Diffusion coefficient of a generalized exclusion process with up to 3 particles a site

Each site of an infinite chain holds 0 to 3 particles. Strings of adjacent sites change at these rates:
10 ⇌ 01: 1 both ways
11 ⇌ 02: 2 forward, 1 back
12 ⇌ 03: 1/4 forward, 1 back
20 ⇌ 11: 1 forward, 2 back
21 ⇌ 12: 2 both ways
22 ⇌ 13: 1/2 forward, 4 back
30 ⇌ 21: 1 forward, 1/4 back
31 ⇌ 22: 4 forward, 1/2 back
32 ⇌ 23: 4 both ways
In equilibrium the sites are independent, and 0, 1, 2, 3 have probabilities 2/9, 2/9, 4/9, 1/9. Particles are conserved, so there is no gap: if nothing else is conserved, hydrodynamics predicts that a wave of small wave number k relaxes at the rate Dk². Bound the Green–Kubo coefficient D.

Bounds are rounded outwards (lower ones down, upper ones up). Percentages come from the printed bounds, and the one after “at least” is rounded down.

The density is 13/9, and the particle number's variance per site is χ = 74/81. By the Varadhan–Spohn formula, Dχ is the infimum of ΣPc(d + δG)². The sum is over the forward moves, of probability P, rate c and particle displacement d, and δG is the change in any weighted count G of local patterns. G = 0 gives Dχ ≤ (4/81) + (4/81)(2) + (8/81)(1/4) + (8/81) + (8/81)(2) + (16/81)(1/2) + (2/81) + (2/81)(4) + (4/81)(4) = 8/9, so D ≤ 36/37.

Upper bounds. Let N count a pattern, with * for any site. Scaling one count optimally removes b²/A, where b = ΣPc·d·δG and A = ΣPc·δG². For G = N(23) − N(32), the flux Pc splits by (d, δG) as (1, −1): 820/6561, (1, 0): 404/729, (1, 1): 368/2187, (1, 2): 272/6561. The distinct gains from a pattern of up to 2 sites that contains no 0, alone or less its mirror image:
G | b | A | D ≤
N(12) | 14/243 | 2462/6561 | 0.9633
N(13) | 2/729 | 518/2187 | 0.9730
N(23) | 46/729 | 1378/6561 | 0.9523
N(12) − N(21) | 28/243 | 3884/6561 | 0.9485
N(13) − N(31) | 4/729 | 2380/6561 | 0.9729
N(23) − N(32) | 92/729 | 1004/2187 | 0.9350
Together, N(23) − N(32), N(13) − N(31) and N(12) − N(21) have A = [[3012,−1972,1892], [−1972,2380,−1980], [1892,−1980,3884]]/6561 and b = (92/729, 4/729, 28/243). The weights −A⁻¹b = (−0.570, −0.726, −0.287) remove b·A⁻¹b, and give D ≤ 0.8537.

Lower bounds. Take other reversible rates a, of either sign, on the same moves, such that forward minus backward rates in a window equal h(window less its last site) − h(window less its first). Then ΣPa·δG = 0 for every G, and Cauchy–Schwarz gives Dχ ≥ (ΣPad)²/Σ(Pa²/c).
With each rule padded to 2 sites, take a = 14 for 11→02, 4 for 12→03, 7 for 20→11, 11 for 21→12, 2 for 22→13, 16 for 30→21, 16 for 31→22, 9 for 32→23, and otherwise 0. Then h = 7[2] + 16[3], where brackets test a pattern. So Dχ ≥ (364/81)²/(2629/81), and D ≥ 0.6810.

Optimizing over all patterns, or all such rates, within a window:
sites | independent choices of a | D ≥ | D ≤ | seconds
2 | 3 | 0.6813 | 0.8537 | <0.01
3 | 3 | 0.6813 | 0.8357 | 0.04
4 | 24 | 0.8042 | 0.8319 | 1
5 | 78 | 0.8093 | – | 1

So 0.8093 ≤ D ≤ 0.8319, a width of 2.7% of the upper bound. The uncorrelated estimate G = 0 is too high by at least 16%. With the same rates at other densities (a on 4 sites, G on 3):
density | bound from G = 0 | D ≥ | D ≤
237/1657 | 0.7669 | 0.7533 | 0.7541
9/17 | 0.6897 | 0.6325 | 0.6366
159/71 | 2.243 | 2.083 | 2.136
2853/1073 | 3.435 | 3.408 | 3.417